An electron in a plane with charges 2 and −1 at a separation of 0.2: a moment bootstrap for the energy, and which identities to add

An electron moves in the xz plane around two fixed point charges on the z axis: A, of charge 2, at z = −0.1, and B, of charge −1, at z = 0.1. Its distances are a from A and b from B. E is the ground-state energy. In atomic units, without the constant Coulomb energy between A and B,
  H = −∇²/2 + V, with V = 1/b − 2/a.
A large variational calculation gives E ≈ −3.73766 (computed), and the continuum starts at 0. The task is to prove a lower bound without a basis set.

Use the elliptic coordinates λ = 5(a + b) and μ = 5(a − b), and let p = λ² − μ², so that λ ≥ 1, −1 ≤ μ ≤ 1 and V = 30μ/p − 10λ/p. The lowest state is unique and has no nodes, so it is a function of λ and μ. With Δ = ∇²,
  |∇λ|² = 100(λ² − 1)/p, |∇μ|² = 100(1 − μ²)/p, ∇λ·∇μ = 0, Δλ = 100λ/p, Δμ = −100μ/p.

Let ψ be the lowest state, ⟨X⟩ the mean of X with weight |ψ|², and g = ∇ ln ψ. For any function f, ⟨f(H − E)⟩ = 0, which after integrating by parts reads
  ⟨f|g|²/2 + f(V − E) − Δf/4⟩ = 0.
For any vector field Y, integrating by parts gives
  ⟨Y·g + div Y/2⟩ = 0,
where div(h∇v) = ∇h·∇v + hΔv. Here Y and ∇f must stay bounded near the charges, have no jumps, and grow at most like a power, so that no boundary term is left. The bootstrap keeps a few of these identities, forgets that they come from a wave function, and allows any probability distribution of the configuration and of g that satisfies them. The bound is the lowest energy of any allowed distribution. An identity that this distribution already satisfies can't improve it alone. One that it violates may not either, if other distributions tie with it. To prove a bound, add the identities with multipliers, so that f and Y become sums. Completing the square in g gives
  ⟨f(V − E) − Δf/4 + div Y/2 − |Y|²/(2f)⟩ ≤ 0, provided that f ≥ 0.
So if the function in these brackets is nowhere negative with E₀ in place of E, then (E − E₀)⟨f⟩ ≥ 0, and E ≥ E₀. “Proved” means that this was verified rigorously for all configurations by Bernstein subdivision. Proved bounds are rounded down, and the gaps and their percentages come from the bounds and E as printed. Limits are for ε → 0⁺, and a vanishing probability can still add to a mean that is large there. The distributions are rounded, so they meet even the kept identities only to within about 3% of their terms.

Each round scans a list of 28 simple identities for single additions, taking each f with its matching Y. It also looks for groups, by adding all the identities up to some degree and, if they gain, dropping the least useful in turn. It sets aside additions that gain too little, are numerically doubtful, or would bring more than 6 new identities or 17 in all. Of the rest it keeps the one with the largest estimate of ln(old gap/new gap)/(n + 1), even if another has a better bound. Here n is the number of identities added, and the gap is to the computed E. Any other additions shown are picked afterwards, and only if their bounds are worse and don't nearly tie. The tests on the distributions also come afterwards, and play no part in the choice.

Start with (1) and (2):
  (1) f = 1: ⟨|g|²⟩/2 + 30⟨μ/p⟩ − 10⟨λ/p⟩ − E = 0.
  (2) Y = ∇λ: ⟨∇λ·g⟩ + 50⟨λ/p⟩ = 0.
With f = 1 and Y = 0.8∇λ, E ≥ −32 is proved, which leaves a gap of 28 to the computed E.
The allowed distribution with the lowest energy is about this one (computed), which no wave function has:
  probability 1 at λ = 1/ε + 1, μ = 0 (far away, in the midplane), with g = −0.8∇λ
  probability 3.2ε at λ = 1, μ = ε − 1 (at A), with g = −0.8∇λ

Round 1. Some of the candidate identities, tested on this distribution with E = −32:
  (3) Y = ∇μ: ⟨∇μ·g⟩ − 50⟨μ/p⟩ = 0.
    Here the left side is 0 + 80.0 ≈ 80.0.
  (4) Y = λ∇μ: ⟨λ∇μ·g⟩ − 50⟨λμ/p⟩ = 0.
    Here the left side is 0 + 80.0 ≈ 80.0.
Adding identities to those kept so far would give (computed):
  (3): E ≥ −5.9
  (4): E ≥ −16.0
Keep (3). With f = 1 and Y = 0.344∇λ + 0.47∇μ, E ≥ −6 is proved, which leaves a gap of 2.3.
The allowed distribution with the lowest energy is about this one (computed), which no wave function has:
  probability 0.69 at λ = 1/ε + 1, μ = 0 (far away, in the midplane), with g = −0.344∇λ − 0.47∇μ
  probability 0.31 at λ = 1, μ = −0.6 (between A and B, 0.040 from A), with g = −0.344∇λ − 0.47∇μ

Round 2. Some of the candidate identities, tested on this distribution with E = −6:
  (5) f = μ: ⟨μ|g|²⟩/2 + 25⟨μ/p⟩ − 10⟨λμ/p⟩ + 30⟨μ²/p⟩ − E⟨μ⟩ = 0.
    Here the left side is −2.05 − 7.27 + 2.91 + 5.23 − 1.12 ≈ −2.30.
  (6) Y = μ∇λ: ⟨μ∇λ·g⟩ + 50⟨λμ/p⟩ = 0.
    Here the left side is 0 − 14.5 ≈ −14.5.
  (7) f = λ: ⟨λ|g|²⟩/2 − 25⟨λ/p⟩ − 10⟨λ²/p⟩ + 30⟨λμ/p⟩ − E⟨λ⟩ = 0.
    Here the left side tends to +∞.
  (8) Y = μ∇μ: ⟨μ∇μ·g⟩ + 50⟨1/p⟩ − 100⟨μ²/p⟩ = 0.
    Here the left side is 8.7 + 24.2 − 17.4 ≈ 15.5.
  (9) Y = λ∇λ: ⟨λ∇λ·g⟩ + 100⟨λ²/p⟩ − 50⟨1/p⟩ = 0.
    Here the left side tends to −∞.
  (10) Y = λμ∇μ: ⟨λμ∇μ·g⟩ + 50⟨λ/p⟩ − 100⟨λμ²/p⟩ = 0.
    Here the left side is 8.7 + 24.2 − 17.4 ≈ 15.5.
Adding identities to those kept so far would give (computed):
  (5), (6) and (7): E ≥ −4.12
  (8): E ≥ −5.23
  (7) and (9): E ≥ −4.71
  (10): E ≥ −5.26
Keep (5), (6) and (7). Leaving one of them out would give, for example (computed):
  (5) and (6) alone: E ≥ −5.18
  (5) and (7) alone: E ≥ −4.34
With f = 1 + 0.034λ − 0.16μ and Y = (0.367 − 0.04μ)∇λ + 0.486∇μ, E ≥ −4.14 is proved, which leaves a gap of 0.40.
The allowed distribution with the lowest energy is about this one (computed), which no wave function has:
  probability 0.52 at λ = 3.66, μ = −1 (on the axis, 0.27 from A), with g = −0.317∇λ − 0.378∇μ
  probability 0.32 at λ = 4.17, μ = 0.35 (0.38 from B), with g = −0.325∇λ − 0.448∇μ
  probability 0.16 at λ = 1, μ = 0 (between A and B, in the midplane), with g = −0.355∇λ − 0.47∇μ
  probability 0.26ε at λ = 1, μ = ε − 1 (at A), with g = −0.341∇λ − 0.407∇μ

Round 3. Some of the candidate identities, tested on this distribution with E = −4.14:
  (11) Y = μ²∇λ: ⟨μ²∇λ·g⟩ + 50⟨λμ²/p⟩ = 0.
    Here the left side is −17.7 + 14.7 ≈ −3.0.
  (4) as above.
    Here the left side is −10.6 + 12.8 ≈ 2.2.
  (9) as above.
    Here the left side is −101 + 117 − 18 ≈ −2.
  (12) Y = λ²∇μ: ⟨λ²∇μ·g⟩ − 50⟨λ²μ/p⟩ = 0.
    Here the left side is −20.2 + 29.0 ≈ 8.8.
  (13) f = μ²: ⟨μ²|g|²⟩/2 − 50⟨1/p⟩ + 100⟨μ²/p⟩ − 10⟨λμ²/p⟩ + 30⟨μ³/p⟩ − E⟨μ²⟩ = 0.
    Here the left side is 2.8 − 17.5 + 17.4 − 2.9 − 5.1 + 2.3 ≈ −3.0.
  (8) as above.
    Here the left side is −0.3 + 17.5 − 17.4 ≈ −0.2.
Adding identities to those kept so far would give (computed):
  (4): E ≥ −4.11
  (9): no gain (meaning under about 1% of what is left to gain)
  (12): E ≥ −4.12
  (11) and (13): E ≥ −3.98
  (8): no gain
Keep (11) and (13). Leaving one of them out would give, for example (computed):
  (11) alone: E ≥ −4.12
  (13) alone: E ≥ −4.10
With f = 1 + 0.03λ − 0.114μ − 0.05μ² and Y = (0.3563 − 0.028μ − 0.02μ²)∇λ + 0.5206∇μ, E ≥ −4 is proved, which leaves a gap of 0.26.
The allowed distribution with the lowest energy is about this one (computed), which no wave function has:
  probability 0.643 at λ = 3.74, μ = −0.81 (0.29 from A), with g = −0.312∇λ − 0.444∇μ
  probability 0.22 at λ = 4.18, μ = 0.47 (0.37 from B), with g = −0.319∇λ − 0.491∇μ
  probability 0.08 at λ = 1, μ = −0.79 (between A and B, 0.021 from A), with g = −0.336∇λ − 0.478∇μ
  probability 0.057 at λ = 1, μ = 0.51 (between A and B, 0.049 from B), with g = −0.351∇λ − 0.543∇μ

Round 4. Some of the candidate identities, tested on this distribution with E = −4:
  (8) as above.
    Here the left side is 1.8 + 17.5 − 18.7 ≈ 0.6.
  (4) as above.
    Here the left side is −11.7 + 12.5 ≈ 0.8.
  (14) f = λ²: ⟨λ²|g|²⟩/2 + 50⟨1/p⟩ − 100⟨λ²/p⟩ − 10⟨λ³/p⟩ + 30⟨λ²μ/p⟩ − E⟨λ²⟩ = 0.
    Here the left side is 67 + 18 − 119 − 37 − 17 + 52 ≈ −36.
  (15) f = λ³: ⟨λ³|g|²⟩/2 + 150⟨λ/p⟩ − 225⟨λ³/p⟩ − 10⟨λ⁴/p⟩ + 30⟨λ³μ/p⟩ − E⟨λ³⟩ = 0.
    Here the left side is 257 + 79 − 842 − 136 − 52 + 199 ≈ −495.
Adding identities to those kept so far would give (computed):
  (8): E ≥ −3.978
  (4): E ≥ −3.979
  (4), (14) and (15): E ≥ −3.843
Keep (4), (14) and (15). Leaving one of them out would give, for example (computed):
  (4) and (14) alone: E ≥ −3.979
  (4) and (15) alone: E ≥ −3.979
With f = 1 + 0.1083λ − 0.13μ − 0.0116λ² − 0.05μ² + 0.0005λ³ and Y = (0.398 − 0.042μ − 0.009μ²)∇λ + (0.502 + 0.038λ)∇μ, E ≥ −3.846 is proved, which leaves a gap of 0.11.
The allowed distribution with the lowest energy is about this one (computed), which no wave function has:
  probability 0.575 at λ = 2.75, μ = −0.74 (0.20 from A), with g = −0.329∇λ − 0.47∇μ
  probability 0.16 at λ = 3.14, μ = 0.43 (0.27 from B), with g = −0.322∇λ − 0.528∇μ
  probability 0.093 at λ = 9, μ = −1 (on the axis, 0.80 from A), with g = −0.291∇λ − 0.57∇μ
  probability 0.062 at λ = 8.47, μ = 0.66 (0.78 from B), with g = −0.286∇λ − 0.643∇μ
  probability 0.06 at λ = 1, μ = −0.81 (between A and B, 0.019 from A), with g = −0.364∇λ − 0.462∇μ
  probability 0.05 at λ = 1, μ = 0.53 (between A and B, 0.047 from B), with g = −0.368∇λ − 0.532∇μ

Round 5. Some of the candidate identities, tested on this distribution with E = −3.846:
  (8) as above.
    Here the left side is 1.8 + 17.2 − 18.3 ≈ 0.7.
  (16) f = μ³: ⟨μ³|g|²⟩/2 − 150⟨μ/p⟩ + 225⟨μ³/p⟩ − 10⟨λμ³/p⟩ + 30⟨μ⁴/p⟩ − E⟨μ³⟩ = 0.
    Here the left side is −1.8 + 23.8 − 25.9 + 1.8 + 3.2 − 1.2 ≈ −0.1.
  (17) Y = μ³∇λ: ⟨μ³∇λ·g⟩ + 50⟨λμ³/p⟩ = 0.
    Here the left side is 9.00 − 8.90 ≈ 0.10.
  (10) as above.
    Here the left side is 3.2 + 27.0 − 28.1 ≈ 2.1.
  (9) as above.
    Here the left side is −103 + 118 − 17 ≈ −2.
  (18) Y = λ²∇λ: ⟨λ²∇λ·g⟩ + 150⟨λ³/p⟩ − 100⟨λ/p⟩ = 0.
    Here the left side is −526 + 575 − 54 ≈ −5.
Adding identities to those kept so far would give (computed):
  (8), (16) and (17): E ≥ −3.814
  (8): E ≥ −3.837
  (10): E ≥ −3.841
  (9): E ≥ −3.837
  (18): no gain
Keep (8), (16) and (17). Leaving one of them out would give, for example (computed):
  (8) and (16) alone: E ≥ −3.827
  (8) and (17) alone: E ≥ −3.837
With f = 1 + 0.0983λ − 0.029μ − 0.01λ² − 0.025μ² + 0.0004λ³ − 0.017μ³ and Y = (0.3875 − 0.01μ + 0.0008μ² − 0.007μ³)∇λ + (0.54925 + 0.038λ + 0.08μ)∇μ, E ≥ −3.817 is proved, which leaves a gap of 0.079.
One more round was tried, but did not end in a better proved bound.

With 14 identities, the gap is 0.28% of the first one, and 2.1% of the binding energy.